40 spins with all-to-all anisotropic exchange: bounds from sums of squares

40 spins ½ in a fully symmetric state have ferromagnetic couplings along x and ferromagnetic ones along y, in a field (8, 0, 100). On the 41 states of S = 20, with [S_x, S_y] = iS_z,
H = −S_x² − 3 S_y² − 8 S_x − 100 S_z.
Bound the lowest eigenvalue E.

Bounds are rounded outwards (lower ones down, upper ones up). Gaps and percentages come from the printed numbers, unless stated otherwise.

A coherent state along the unit vector n has ⟨S_x²⟩ = 390 n_x² + 10, so ⟨H⟩ = −390 n_x² − 1170 n_y² − 160 n_x − 2000 n_z − 40. At n = (0.1, 0.51, √0.7299), E ≤ −2072.90. At the unrounded minimum the curvatures of ⟨H⟩/S are 30.04 and 78.67, so harmonic fluctuations would lower its −2072.906 by (√78.67 − √30.04)²/4, to −2075.777 (uncertified). With m the projection on the unrounded best n, the states m = 19 and 18 lie 54.4 and 110 above m = 20, and |⟨20|H|18⟩| ≈ 17.4. Mixing m ≥ 18 gives E ≤ −2075.643, m ≥ 16 gives E ≤ −2076.196, m ≥ 12 gives E ≤ −2076.604 and m ≥ 4 gives E ≤ −2077.261.

Berezin–Lieb. H is an integral over coherent-state projectors, which resolve the identity, of a function found by S_x → 21 n_x and S_x² → 21·21.5 n_x² − 10.5. So E is at least that function's minimum on the sphere. The function is −451.5 n_x² − 1354.5 n_y² − 168 n_x − 2100 n_z + 42. Adding 1354.5 (n² − 1) and completing squares, E ≥ 42 − 1354.5 − 84²/903 − 1050²/1354.5 ≥ −2134.27.

Real squares. Adding 3 times the Casimir S_x² + S_y² + S_z² = 420 gives H + 1260 = 2 S_x² + 3 S_z² − 8 S_x − 100 S_z. Completing each square, E ≥ −1260 − 4²/2 − 50²/3 ≥ −2101.34. Equality would need the sharp values S_x = 2 and S_z ≈ 16.7, against ΔS_x ΔS_y ≥ |⟨S_z⟩|/2 ≈ 8.35.

Complex squares are positive too, and bring in the commutators:
A = 2.008 S_x + 0.12 iS_y − 3.985, A†A = 4.032064 S_x² + 0.0144 S_y² − 16.00376 S_x − 0.24096 S_z + 15.880225,
B = 3.008 S_z − 0.03 iS_y − 49.94, B†B = 0.0009 S_y² + 9.048064 S_z² − 0.09024 S_x − 300.43904 S_z + 2494.0036.
With 3.008 times the Casimir,
H + 1263.36 = 2.008 S_x² + 0.008 S_y² + 3.008 S_z² − 8 S_x − 100 S_z = A†A/2.008 + B†B/3.008 + r S_y² − 3.985²/2.008 − 49.94²/3.008,
where r = 0.008 − 0.12²/2.008 − 0.03²/3.008 ≈ 0.00053 > 0. So E ≥ −1263.36 − 3.985²/2.008 − 49.94²/3.008 ≥ −2100.40.

Diagonalization gives E ≤ −2078.3476, which is about 5.44 below the best coherent state's −2072.906. Gaps are shares of that 5.44. The ground state's unrounded moments give ⟨A†A/2.008⟩ ≈ 5.8, ⟨B†B/3.008⟩ ≈ 16 and ⟨r S_y²⟩ ≈ 0.049. The harmonic estimate is too high by 47%. The best sums of squares of polynomials of degree d in the spin give these bounds, beside the (uncertified) moments of their dual solutions. Each row has its own certificate, which isn't printed, so d = 1 can beat the rounded squares above.
d | operators | E ≥ | gap | ⟨S_x²⟩ | ⟨S_y²⟩ | ⟨S_z²⟩ | ⟨S_x⟩ | ⟨S_z⟩ | time
1 | 4 | −2100.3145 | 404% | 4.44 | 139.77 | 275.79 | 1.99 | 16.61 | 20 ms
2 | 9 | −2079.0586 | 13% | 8.31 | 95.51 | 316.18 | 2.20 | 17.67 | 50 ms
3 | 16 | −2078.4090 | 1.1% | 8.47 | 92.57 | 318.96 | 2.21 | 17.75 | 0.2 s
4 | 25 | −2078.3489 | 0.024% | 8.46 | 91.97 | 319.57 | 2.22 | 17.76 | 0.4 s
exact | – | −2078.3477 | – | 8.45 | 91.94 | 319.60 | 2.22 | 17.76 | –

For other spins, with the linear terms multiplied by S/20, the energy, that scale and each method's gap are below. The row S = 20 uses the figures above, and the others unrounded ones.
S | E ≤ | scale | Berezin–Lieb | real squares | d = 1 | d = 2
5 | −138.18 | 2.26 | 679% | 194% | 164% | 0.11%
10 | −530.76 | 4.36 | 640% | 219% | 199% | 1.2%
20 | −2078.34 | 5.44 | 1028% | 423% | 404% | 13%
40 | −8233.91 | 5.98 | 1896% | 860% | 841% | 36%
80 | −32796.28 | 10.3 | 2186% | 1021% | 1010% | 22%